One- and two-photon Jaynes–Cummings model with a Kerr term: sixth level of a sector

A doublet (σz = ±1, σ₊ = σ₋† = |↑⟩⟨↓|) couples to an untruncated oscillator a. In units of a's quantum,
H = a†a + 0.5σz + 0.25a†²a² + 0.6(a²σ₊ + a†²σ₋) + (aσ₊ + a†σ₋).
Enclose the sixth-lowest eigenvalue E among the states that H connects to |1,↓⟩ (one quantum).

Bounds are rounded outwards (lower ones down, upper ones up). Gaps come from the printed numbers.

a²σ₊ annihilates |1,↓⟩, and aσ₊ and a†²σ₋ alternately generate |1,↓⟩, |0,↑⟩, |2,↓⟩, |1,↑⟩, |3,↓⟩, …. In this chain d(n) = ⟨n|H|n⟩ and β(n) = ⟨n−1|H|n⟩², counting sites from 0.
|j+1,↓⟩: d(2j) = (j+1) − 0.5 + 0.25j(j+1) = 0.25j² + 1.25j + 0.5, β(2j) = 0.36j(j+1).
|j,↑⟩: d(2j+1) = 0.25j² + 0.75j + 0.5, β(2j+1) = j+1.
Thus d = 0.5, 0.5, 2, 1.5, 4, 3, 6.5, 5, … and β = 0, 1, 0.72, 2, 2.16, 3, 4.32, 4, ….

For any weight q > 0, a link can lower the energy by at most qψ(n)² + (β/q)ψ(n−1)², by a completed square. So H ≥ diag R, with R(n) = d(n) − q(n) − β(n+1)/q(n+1) and q(0) = 0. For the tail, q(2j) = 1.25(j+1) and q(2j+1) = 0.5(j+1) give, for n ≥ 1,
R(2j) = 0.25j² + 1.25j + 0.5 − 1.25(j+1) − 2 = 0.25j² − 2.75,
R(2j+1) = 0.25j² + 0.75j + 0.5 − 0.5(j+1) − 0.288(j+1) = 0.25j² − 0.038j − 0.288.
Beyond site 12, R(n) ≥ R(13) = 8.484 ≥ x = 3.312, so there the pivots of H − x, eliminated inwards by p(n) = d(n) − x − β(n+1)/p(n+1), are at least q(n). From q(13) = 3.5, rounding down:
p(12): 13.688 − 7/3.5 → 11.688
p(11): 7.188 − 15.12/11.688 → 5.894
p(10): 9.688 − 6/5.894 → 8.67
p(9): 4.188 − 10.8/8.67 → 2.942
p(8): 6.188 − 5/2.942 → 4.488
p(7): 1.688 − 7.2/4.488 → 0.083
p(6): 3.188 − 4/0.083 → −45.005
p(5): −0.312 + 4.32/45.005 → −0.217
p(4): 0.688 + 3/0.217 → 14.512
p(3): −1.812 − 2.16/14.512 → −1.961
p(2): −1.312 + 2/1.961 → −0.293
p(1): −2.812 + 0.72/0.293 → −0.355
p(0): −2.812 + 1/0.355 → 0.004
With five negative pivots, Sylvester's law of inertia allows at most five levels below x, so E ≥ 3.312.

Cutting the chain after site 12 can only raise each level (Ritz). At x = 3.314, rounding up:
p(12): 13.686 → 13.686
p(11): 7.186 − 15.12/13.686 → 6.082
p(10): 9.686 − 6/6.082 → 8.7
p(9): 4.186 − 10.8/8.7 → 2.945
p(8): 6.186 − 5/2.945 → 4.489
p(7): 1.686 − 7.2/4.489 → 0.083
p(6): 3.186 − 4/0.083 → −45.006
p(5): −0.314 + 4.32/45.006 → −0.218
p(4): 0.686 + 3/0.218 → 14.448
p(3): −1.814 − 2.16/14.448 → −1.963
p(2): −1.314 + 2/1.963 → −0.295
p(1): −2.814 + 0.72/0.295 → −0.373
p(0): −2.814 + 1/0.373 → −0.133
Six are negative, so E < 3.314.

Likewise, with more digits and enough sites to converge, for levels 1 to 7:
level | uncoupled | lower | upper
1 | 0.5 | −0.7556 | −0.7555
2 | 0.5 | −0.0518 | −0.0517
3 | 1.5 | 1.0567 | 1.0568
4 | 2 | 1.5243 | 1.5244
5 | 3 | 2.7868 | 2.7869
6 | 4 | 3.3127 | 3.3128
7 | 5 | 5.0346 | 5.0347
Levels 3 and 4 stay at least 0.467 apart.

Levels 5 to 7 have the mean spacing D ≈ 1.12. Each row is a separate certificate, whose pivots keep more digits than the worked ones.
last site kept | lower (pivots) | upper (chain cut there) | gap/D | time
5 | −0.50 (tail) | 5.71 | 5.5 | 4 ms
6 | 1.25 (tail) | 5.24 | 3.6 | 5 ms
8 | 3.29 | 3.42 | 0.12 | 4 ms
10 | 3.3072 | 3.3168 | 0.0086 | 5 ms
13 | 3.312778 | 3.312790 | 1.1e-5 | 5 ms
15 | 3.312783994 | 3.312784030 | 3.2e-8 | 5 ms
(tail): set by the least R further out.

The uncertified eigenvector's largest weights are 37% on |2,↓⟩, 19% on |1,↑⟩ and 16% on |3,↑⟩, with ⟨a†a⟩ ≈ 2.13 and ⟨σz⟩ ≈ 0.114.